Effective mass along ∇y from the ground state's density, in a face-centred orthorhombic lattice with space group Fmmm

In the infinite continuum, H = −∇² + (∇²√ρ)/√ρ has ground state √ρ, where

ρ = 1 + 0.8 C₁
C₁ = cos x cos y cos z

The coordinates are the phases of the reciprocal basis vectors, in which ∇² = ∂x² + 1.5∂y² + 2∂z². For small k along ∇y the lowest band is φ|k|². Bound φ = m/m*, which is also a mean-field condensate's superfluid fraction at this density.

Bounds are rounded outwards (lower ones down, upper ones up). Percentages come from the printed numbers.

For periodic u, the state √ρ exp(iκ(y + u)) has energy κ²J, where J = ⟨ρ|∇(y + u)|²⟩ is a mean over the cell. The best u is exact to order κ², so φ = min J/1.5. Term by term, 0.2 ≤ ρ ≤ 1.8, so φ ≥ 0.2. By Cauchy–Schwarz, any conserved current also gives a lower bound. A uniform one gives φ ≥ 1/⟨1/ρ⟩ ≥ 0.89, and straight streamlines (Leggett) the mean of each line's harmonic mean, φ ≥ 0.90. At fixed y, ρ averages to 1, so no u(y) improves on φ ≤ 1.

Any u has a residual r = ∇·ρ∇(y + u), and correcting it would lower J by exactly ⟨r (−∇·ρ∇)⁻¹ r⟩. Replacing ρ there by its extremes puts the minimum between J − R/0.2 and J − R/1.8, where R = ⟨r (−∇²)⁻¹ r⟩. These five waves are needed, with −∇²f = tf:

wave | t | mean square
f₁ = cos x sin y cos z | 4.5 | 1/8
f₂ = sin 2y | 6 | 1/2
f₃ = cos 2x sin 2y | 10 | 1/4
f₄ = sin 2y cos 2z | 14 | 1/4
f₅ = cos 2x sin 2y cos 2z | 18 | 1/8

∇y·∇C₁ = −1.5 f₁. So u = 0 has r = −1.2 f₁ and R = 1.2²×(1/8)/4.5 ≈ 0.04000, giving 0.866 ≤ φ ≤ 0.986, which gains nothing from below. Next vary u in f₁.

−∇·(C₁∇f₁) = (3/8) f₂ + (5/8) f₃ + (7/8) f₄ + (9/8) f₅

With coefficient c₁, J = 1.5 + 0.3 c₁ + 0.5625 c₁². Near its minimum, u = −0.27 f₁ has J ≈ 1.46001 and
r = 0.015 f₁ + 0.081 f₂ + 0.135 f₃ + 0.189 f₄ + 0.243 f₅.
Then R ≈ 0.00206 (its largest parts being 31% from f₄, 27% from f₂ and 22% from f₃), so 0.9664 ≤ φ ≤ 0.9726. The best u has the symmetry of ∇y·∇ρ, and all such waves up to a cutoff give:

symmetrized waves in u | J/1.5 ≤ | φ ≥ | φ ≤ | width/(1 − φ) | time
1 with t ≤ 4.5 | 0.9734 | 0.9666 | 0.9726 | 21% | 1 ms
3 with t ≤ 10 | 0.9727 | 0.9688 | 0.9723 | 12% | 1 ms
7 with t ≤ 18 | 0.97181 | 0.97141 | 0.97177 | 1.3% | 5 ms
16 with t ≤ 32 | 0.97176 | 0.97155 | 0.97174 | 0.67% | 1 ms
36 with t ≤ 56.5 | 0.9716993 | 0.9716880 | 0.9716980 | 0.035% | 6 ms
81 with t ≤ 100 | 0.97169575 | 0.97169528 | 0.97169570 | 0.0015% | 3 ms

So 1.02912876 ≤ m*/m ≤ 1.02912922. Second order in ρ − 1 gives 1 − 0.04000/1.5, which is provably too high, by about 5.8% of 1 − φ. Along ∇x, φ lies in [0.9812, 0.9813], so that direction is lighter. Along ∇z, φ lies in [0.9619, 0.9620], so that direction is heavier.

Changing the modulation gives:

ρ | second order | certified φ
1 + 0.4 C₁ | 0.9933 | [0.9932, 0.9933]